Density-matrix conditions for the anion of tropone in the Hubbard model

The neutral parent is C₇H₆O, with the SMILES O=C1C=CC=CC=C1. Its eight heavy atoms, numbered in that order, have one π orbital each, and the eight bonds are 1–2–…–8 and 2–8. The Hamiltonian is H = −t Σ hᵢⱼ + Σ εᵢnᵢ + U Σ nᵢ↑nᵢ↓, where hᵢⱼ = Σσ (c†ᵢσ cⱼσ + h.c.) hops along a bond. Here t = 1 and U = 2, so energies are in units of t. The site energy εᵢ is −1 on oxygen 1, and 0 elsewhere.

We bound E₀, the lowest energy of this finite lattice model with nine π electrons and any spin, by minimizing ⟨H⟩ under conditions that every two-electron density matrix obeys. The dual solutions are verified in interval arithmetic.

Bounds are rounded outwards (lower ones down, upper ones up). Gaps, gains and their percentages come from the printed numbers.

The Hückel levels are −2.199, −1.618, −1.247, −0.714, 0.445, 0.618, 1.802 and 1.912, so nine free electrons leave an open shell, with one in the orbital at 0.445. The best determinant found gives E₀ ≤ −6.002 and a Lanczos vector of spin 1/2 over 3920 determinants gives E₀ ≤ −6.433, a correlation energy of 0.431.

Averaged over spin rotations and the symmetry (3↔8, 4↔7, 5↔6), the one- and two-electron density matrices have 583 distinct entries, which fix ⟨H⟩ and are tied by ⟨Σnᵢ⟩ = 9 and ⟨c†c(Σnᵢ − 9)⟩ = 0. Condition D asks for ⟨A†A⟩ ≥ 0 for every combination A of products cc, which gives blocks of 36 singlet and 28 triplet pairs. Alone, it lets all 36 electron pairs take the ground state of two electrons with the one-body terms divided by 8. That energy is at least −0.5018 for a singlet and −0.4771 for a triplet, so E₀ ≥ 36×(−0.5018) = −18.0648. This puts 7.53 electrons in one orbital.

Q does the same for c†c†, and G for c†c less a constant, with 64 charge and 64 spin operators. T1 and T2 ask for ⟨A†A + AA†⟩ ≥ 0 with A made of ccc or of c†cc, in which three-electron terms cancel; T2 has 512 spin-½ and 224 spin-3/2 operators. Symmetry splits the blocks further.

conditions | largest block | seconds | E₀ ≥ | gap/correlation energy
DQ | 21 | 0.3 | −7.302 | 202%
DG | 34 | 1.1 | −6.763 | 77%
DQG | 34 | 1.3 | −6.605 | 40%
DQG + T1 | 85 | 4.2 | −6.525 | 21%
DQG + T2 terms within a bond | 34 | 1.4 | −6.605 | 40%
DQG + T2 terms on any two atoms | 92 | 2.2 | −6.585 | 35%
DQG + T1 + T2 | 260 | 37 | −6.478 | 10%
DQG at Sᶻ = ½, without the spin average | 67 | 15 | −6.542 | 25%

The optima found violate the missing conditions by these lowest eigenvalues, for A with a unit vector of coefficients over distinct products of spin orbitals.

optimum | Q (singlet, triplet) | G (charge, spin) | T1 (spin ½, 3/2) | T2 (spin ½, 3/2)
D | −3.3, −3.3 | −9.3, −26 | −3.4, −3.4 | −26, −26
DQ | imposed | −0.20, −0.18 | −0.067, −0.040 | −0.25, −0.21
DG | −0.071, −0.025 | imposed | −0.071, −0.033 | −0.089, −0.041
DQG | imposed | imposed | −0.017, −0.010 | −0.025, −0.018
DQG + T1 | imposed | imposed | imposed | −0.0091, −0.0082

A most violated T2 operator at the DQG optimum has 0.4%, 44.1% and 55.5% of its weight on one, two and three atoms. Of the 0.127 that T1 and T2 gain together, T1 alone brings 63% and T2 within bonds 0%. Taking one block out of DQG lowers its unrounded bound by 0.168 for G's spin block, 0.095 for Q's singlets, 0.046 for G's charge block, 0.044 for D's singlets and 0.012 for Q's triplets, and by under 0.001 for D's triplets. Some of the uncertified optimal moments compare with the symmetry-averaged trial state's as follows.

moment | DQ | DQG | all five | trial state
⟨n₁⟩ | 1.496 | 1.533 | 1.537 | 1.532
⟨n₂⟩ | 1.013 | 0.989 | 0.978 | 0.966
⟨n₃⟩ | 1.110 | 1.121 | 1.128 | 1.136
⟨n₄⟩ | 1.051 | 1.036 | 1.030 | 1.026
⟨n₅⟩ | 1.084 | 1.082 | 1.084 | 1.089
⟨n₁↑n₁↓⟩ | 0.500 | 0.547 | 0.556 | 0.555
⟨n₂↑n₂↓⟩ | 0.124 | 0.180 | 0.185 | 0.185
⟨n₃↑n₃↓⟩ | 0.157 | 0.213 | 0.232 | 0.242
⟨n₄↑n₄↓⟩ | 0.135 | 0.181 | 0.191 | 0.195
⟨n₅↑n₅↓⟩ | 0.147 | 0.197 | 0.214 | 0.224
⟨h₁₂⟩ | 1.217 | 1.202 | 1.219 | 1.243
⟨h₂₃⟩ | 0.923 | 0.967 | 0.972 | 0.972
⟨h₃₄⟩ | 1.160 | 1.135 | 1.130 | 1.122
⟨h₄₅⟩ | 1.193 | 1.235 | 1.275 | 1.317
⟨h₅₆⟩ | 1.037 | 1.013 | 0.996 | 0.963
⟨S₁·S₂⟩ | −0.348 | −0.185 | −0.188 | −0.194
⟨S₂·S₃⟩ | −0.248 | −0.153 | −0.140 | −0.133
⟨S₃·S₄⟩ | −0.407 | −0.220 | −0.197 | −0.183
⟨S₄·S₅⟩ | −0.414 | −0.258 | −0.255 | −0.260
natural occupation 4 | 1.931 | 1.923 | 1.935 | 1.942
natural occupation 5 | 0.880 | 0.932 | 0.957 | 0.997
natural occupation 6 | 0.232 | 0.198 | 0.149 | 0.081

As the electron number N varies, the first three rungs give these lower bounds.

N | best determinant | trial spin | E₀ ≤ | DQ | DG | DQG | last gap/correlation energy
6 | −7.851 | 0 | −8.322 | −8.984 | −8.423 | −8.395 | 15%
7 | −7.933 | 1/2 | −8.349 | −9.205 | −8.525 | −8.483 | 32%
8 | −7.323 | 0 | −7.844 | −8.792 | −8.019 | −7.962 | 23%
9 | −6.002 | 1/2 | −6.433 | −7.302 | −6.763 | −6.605 | 40%
10 | −4.338 | 1 | −4.680 | −5.395 | −5.110 | −4.852 | 50%